A renormalized lower bound for the spin-1 Heisenberg chain with a field along z

Each site n ∈ ℤ has a spin Sₙ of length 1 (ħ = 1), and

H = Σₙ [Sₙ·Sₙ₊₁ − 0.5 Sᶻₙ].

Bound the ground-state energy per site, e, by consistent marginals that a matrix-product tensor compresses.

Bounds are rounded outwards (lower ones down, upper ones up). Gaps come from the printed numbers.

Turning every second spin by π about z makes the summand −SˣₙSˣₙ₊₁ − SʸₙSʸₙ₊₁ + SᶻₙSᶻₙ₊₁ − 0.5 Sᶻₙ, and all below is in that frame. Take the matrix-product state with A(+) = [[−6, 5], [−5, 2]], A(0) = [[8, 1], [−1, 4]] and A(−) = [[−5, −5], [5, 4]]. On the entries 11, 12, 22 of a symmetric M, its transfer map M → ΣAMAᵀ is [[125, 6, 51], [−3, −51, −6], [51, 12, 36]], with leading eigenvalue 147.91. Contracting with the left and right fixed points [[0.688, 0.020], [0.020, 0.312]] and [[0.688, −0.020], [−0.020, 0.312]] (shown rounded) gives ⟨SˣₙSˣₙ₊₁⟩ = 0.5864, ⟨SʸₙSʸₙ₊₁⟩ = 0.3773, ⟨SᶻₙSᶻₙ₊₁⟩ = −0.3468 and ⟨Sᶻₙ⟩ = 0.0922, so e ≤ −1.356. Bond dimension χ = 48 gives e ≤ −1.403. The best product state found has −1.031, which puts the correlation energy at about 0.372. Gaps to −1.403, in brackets below, are fractions of that.

Minimizing the energy over density matrices of a window whose left and right marginals agree gives e ≥ −2.00001 on 2 sites (160%), −1.512 on 3 (29%), −1.50001 on 4 (26%) and −1.437 on 5 (9.1%), the last in 2 s.

Beyond four sites, keep only ω = (1⊗W⊗1)ρ(1⊗W⊗1)ᵀ, of side 9χ², where W sends the inner spins to the product of their matrices: ++ → [[11, −20], [20, −21]], +0 → [[−53, 14], [−42, 3]], +− → [[55, 50], [35, 33]], 0+ → [[−53, 42], [−14, 3]], 00 → [[63, 12], [−12, 15]], 0− → [[−35, −36], [25, 21]], −+ → [[55, −35], [−50, 33]], −0 → [[−35, −25], [36, 21]], −− → [[0, 5], [−5, −9]], and so on. If R and L multiply in one more spin's matrix on the right and on the left, the next length's ω′ ⪰ 0 has tr_right ω′ = (1⊗R)ω(1⊗R)ᵀ and tr_left ω′ = (L⊗1)ω(L⊗1)ᵀ. The state is also averaged over the rotation by π about z, which the four-site ρ must respect. The true state meets all these conditions whatever the tensor, so each entry below is a lower bound on e. A column ends when it stalls, closes the gap or grows costly.

sites | side of ρ | the tensor above | a χ = 3 tensor with energy −1.383
6 | 729 | −1.439 (9.7%), 0.3 s | −1.437 (9.1%), 2 s
8 | 6561 | −1.431 (7.5%), 0.4 s | −1.426 (6.2%), 5 s
12 | 3¹² | −1.430 (7.3%), 0.7 s | −1.423 (5.4%), 11 s
16 | 3¹⁶ | −1.430 (7.3%), 1 s | −1.423 (5.4%), 18 s

Compression leaves a gap of 0.020 at best in this table, 1.7 times smaller than the 0.034 of five full sites. A random χ = 2 tensor gives −1.471 (18%) on 12 sites. Altogether −1.423 ≤ e ≤ −1.403. The lower bound comes from the table's entry for 16 sites and χ = 3, and the upper from the state with χ = 48, by separate certificates that are not printed.

uncertified mean, in the turned frame | optimum on 16 sites, χ = 3 | a trial state of large χ
SˣₙSˣₙ₊₁ | 0.4900 | 0.4896
SʸₙSʸₙ₊₁ | 0.4756 | 0.4774
SᶻₙSᶻₙ₊₁ | −0.4447 | −0.4163
Sᶻₙ | 0.0248 | 0.0412